Moment hierarchy for the spin-1/2 Heisenberg model on a 1/6-depleted kagome lattice, J = (1, 0.6, −0.6, 0.2)

Spins 1/2 sit on an infinite kagome lattice with 1/6 of its sites removed. Its 2D cell has ten sites (A1, A2, B1, B2, C1 to C4, D1, D2), and B2(−1,0) is B2 shifted by (−1,0) cells. Each cell's 16 bonds form four symmetry classes:
class 1, J₁ = 1: A1–C1, A1–C3, A2–C2, A2–C4 (making three-site paths)
class 2, J₂ = 0.6: A1–B1, A1–B2, A2–B1, A2–B2(−1,0) (making chains)
class 3, J₃ = −0.6: C1–D1, C2–D1(0,1), C3–D2, C4–D2(−1,1) (making three-site paths)
class 4, J₄ = 0.2: B1–C1, B1–C2, B2–C3, B2–C4(1,0) (making three-site paths)
H = Σ J Sᵢ·Sⱼ counts each bond once, with ħ = 1. Bound the ground-state energy per site, e.

Bounds and proved ranges are rounded outwards (lower ends down, upper ends up), and a tiny safety margin can shift even round values. Gaps and percentages come from the printed numbers.

Let c₁, c₂, c₃, c₄ be the means of ⟨S·S⟩ over each class. Then e = 0.4 c₁ + 0.24 c₂ − 0.24 c₃ + 0.08 c₄. Squares give a first bound. Their four-spin terms cancel by S×S = iS, and an unbonded pair is given its extreme S·S.
Let S be A1's spin, and L₁ the sum over C1, C3 and L₂ the sum over B1, B2. For U = −2.1 S − 0.5 L₁ − 0.3 L₂ + iS×(L₁ + 0.5 L₂) and V = 1 + S·(L₁ + 0.5 L₂),
  0 ≤ U†·U + V² = 4.3075 + 6.3 S·L₁ + 3.81 S·L₂ + L₁² + 1.05 L₁·L₂ + 0.2775 L₂².
On average S·L₁ = 2c₁, S·L₂ = 2c₂, L₁² ≤ 2, L₁·L₂ ≤ 0.5 + 2c₄ and L₂² ≤ 2, so 12.6 c₁ + 7.62 c₂ + 2.1 c₄ ≥ −7.3875.
Multiplying by 2/63 gives e ≥ −0.23453 + R, with the remainder R = −0.00191 c₂ − 0.24 c₃ + 0.01334 c₄ (rounded away from zero). Since c₂ ≤ 1/4, c₃ ≤ 1/4 and c₄ ≥ −3/4, R ≥ −0.07049. So e ≥ −0.3051.

Any state bounds e from above. These repeat a unit along the given cell vectors, perhaps with commuting or disjoint gates on top, so that interval arithmetic can evaluate them on the infinite lattice.
optimized unit | repeated by | e ≤
ten unentangled spins | (1,0) (0,1) | −0.2 + 10⁻⁶
ten spins with 16 commuting gates exp(−iθSᶻSᶻ), one a bond, in local axes | (1,0) (0,1) | −0.2729
one 10-site cluster | (1,0) (0,1) | −0.2735
two 10-site clusters joined by two 4-site and four 2-site gates | (2,0) (0,1) | −0.2774

The matrix ⟨P†Q⟩ over any list of operators is positive semidefinite in every state. A ground state averaged over symmetries keeps its energy, so entries can be equated under translations and 4 point operations, and many vanish or coincide by spin symmetries and time reversal. Optimizing over the remaining entries, or moments, is a semidefinite program, whose dual certificate is verified in interval arithmetic. Lists are centred on A1, B1, C1 and D1, with 1 included, and reach is the sum of an operator's sites' distances from the centre, in bonds. For example, with A1, C1, B1 as sites 0 to 2, the matrix's real part, summed over components, includes
P \ Q | S₀ | S₁ | S₂ | iS₀×S₁ | iS₀×S₂
S₀ | 3/4 | c₁ | c₂ | −c₁ | −c₂
S₁ | c₁ | 3/4 | c₄ | c₁ | 0
S₂ | c₂ | c₄ | 3/4 | 0 | c₂
iS₀×S₁ | −c₁ | c₁ | 0 | 3/8 − (1/2)c₁ | (1/2)c₄
iS₀×S₂ | −c₂ | 0 | c₂ | (1/2)c₄ | 3/8 − (1/2)c₂

rung | operators added (how many at each centre) | moments | e ≥ | relative gap to −0.2774 | uncertified c₁, c₂, c₃, c₄ | seconds
1 | Sᵢ to reach 1 (5+5+4+3) | 13 | −0.6001 | 116% | −0.750, −0.750, 0.750, 0.750 | <0.1
2 | Sᵢ to reach 4 (31+31+29+27) | 162 | −0.6001 | 116% | −0.750, −0.750, 0.750, 0.750 | <0.1
3 | Sᵢ·Sⱼ on bonds to reach 4 (14+14+11+8) | 219 | −0.3184 | 15% | −0.512, −0.301, 0.250, 0.233 | <0.1
4 | Sᵢ×Sⱼ on bonds to reach 6 (24+24+22+20) | 541 | −0.2880 | 3.8% | −0.440, −0.310, 0.235, 0.236 | 0.2
5 | rank-2 SᵢSⱼ on bonds to reach 4 (14+14+11+8) | 541 | −0.2880 | 3.8% | −0.440, −0.310, 0.235, 0.236 | 0.2
6 | products of spins two steps apart to reach 2 (30+30+21+15) | 928 | −0.2787 | 0.47% | −0.430, −0.298, 0.224, 0.233 | 0.6
7 | three-spin products to reach 2 (24+24+12+4) | 1306 | −0.2781 | 0.25% | −0.432, −0.293, 0.224, 0.234 | 1
8 | Sᵢ·Sⱼ on bonds to reach 5 (22+22+19+16); Sᵢ×Sⱼ on bonds to reach 7 (36+36+34+32); rank-2 SᵢSⱼ on bonds to reach 5 (22+22+19+16); products of spins two steps apart to reach 5 (90+90+75+63); three-spin products to reach 5 (80+80+56+28) | 4475 | −0.2778 | 0.14% | −0.433, −0.290, 0.223, 0.233 | 15
Rank 2 is the symmetric traceless part of the tensor product, and pairs two steps apart get all three products. Three-spin products live on connected triples, as Sᵢ(Sⱼ·Sₖ) and Sᵢ·(Sⱼ×Sₖ). The levels of a two-arm star require 2c₁ ≥ −1, but rungs 1, 2 and 3 have −1.500, −1.500 and −1.024. Rung 4 has −0.880.

Starting from rung 7's −0.2781, each group of operators is either dropped or extended by one shell, and the extensions' gains were used to choose rung 8:
operators | e ≥ if dropped | next reach (how many) | moments | e ≥ if extended
Sᵢ | −0.2786 | 5 (49+49+45+41) | 1782 | −0.2781
Sᵢ·Sⱼ on bonds | −0.2781 | 5 (22+22+19+16) | 1452 | −0.2781
Sᵢ×Sⱼ on bonds | −0.2786 | 7 (36+36+34+32) | 1744 | −0.2781
rank-2 SᵢSⱼ on bonds | −0.2781 | 5 (22+22+19+16) | 1452 | −0.2781
products of spins two steps apart | −0.2784 | 3 (48+48+33+15) | 1520 | −0.2781
three-spin products | −0.2787 | 3 (48+48+32+20) | 1508 | −0.2779

Rung 8 raises the −0.3051 worked out above to −0.2778, with a separate certificate that isn't printed. So −0.2778 ≤ e ≤ −0.2774. Diagonalizing 20 sites with periods (1,1) (1,−1) gives an uncertified −0.2776. Minimizing and maximizing a mean under rung 7 and e ≤ −0.2774 bounds it too.
symmetry-averaged mean | rung 8, uncertified | best trial state | proved range
c₁ | −0.433 | −0.435 | −0.451 to −0.411
c₂ | −0.290 | −0.287 | −0.320 to −0.263
c₃ | 0.223 | 0.221 | not run
c₄ | 0.233 | 0.233 | 0.219 to 0.239
S·S on A1–C2 (2 steps) | −0.141 | not run | −0.177 to −0.101
S·S on A1–D1 (2 steps) | −0.188 | not run | −0.219 to −0.163
S·S on A1–B1(1,0) (3 steps) | −0.153 | not run | −0.203 to −0.073
S·S on A1–C2(0,−1) (3 steps) | −0.146 | not run | not run
S·S on A1–C1(1,0) (4 steps) | −0.138 | not run | not run

At other values of J₄, rung 7 and a state with commuting gates, its repeating unit and angles chosen afresh for each row, give these bounds, beside the rung's uncertified means:
J₄ | e ≥ | e ≤ | relative gap | c₁ | c₂ | c₃ | c₄ | S·S on A1–C2
−0.4 | −0.3347 | −0.3290 | 1.7% | −0.43 | −0.30 | 0.23 | 0.24 | −0.17
−0.2 | −0.3158 | −0.3103 | 1.8% | −0.43 | −0.30 | 0.23 | 0.24 | −0.16
0 | −0.2969 | −0.2916 | 1.8% | −0.43 | −0.30 | 0.22 | 0.24 | −0.15
0.4 | −0.2662 | −0.2543 | 4.7% | −0.43 | −0.05 | 0.21 | −0.19 | 0.07
0.6 | −0.2912 | −0.2636 | 10% | −0.45 | 0.10 | 0.20 | −0.36 | −0.03
1 | −0.3561 | −0.3241 | 9.9% | −0.43 | 0.15 | 0.19 | −0.43 | −0.12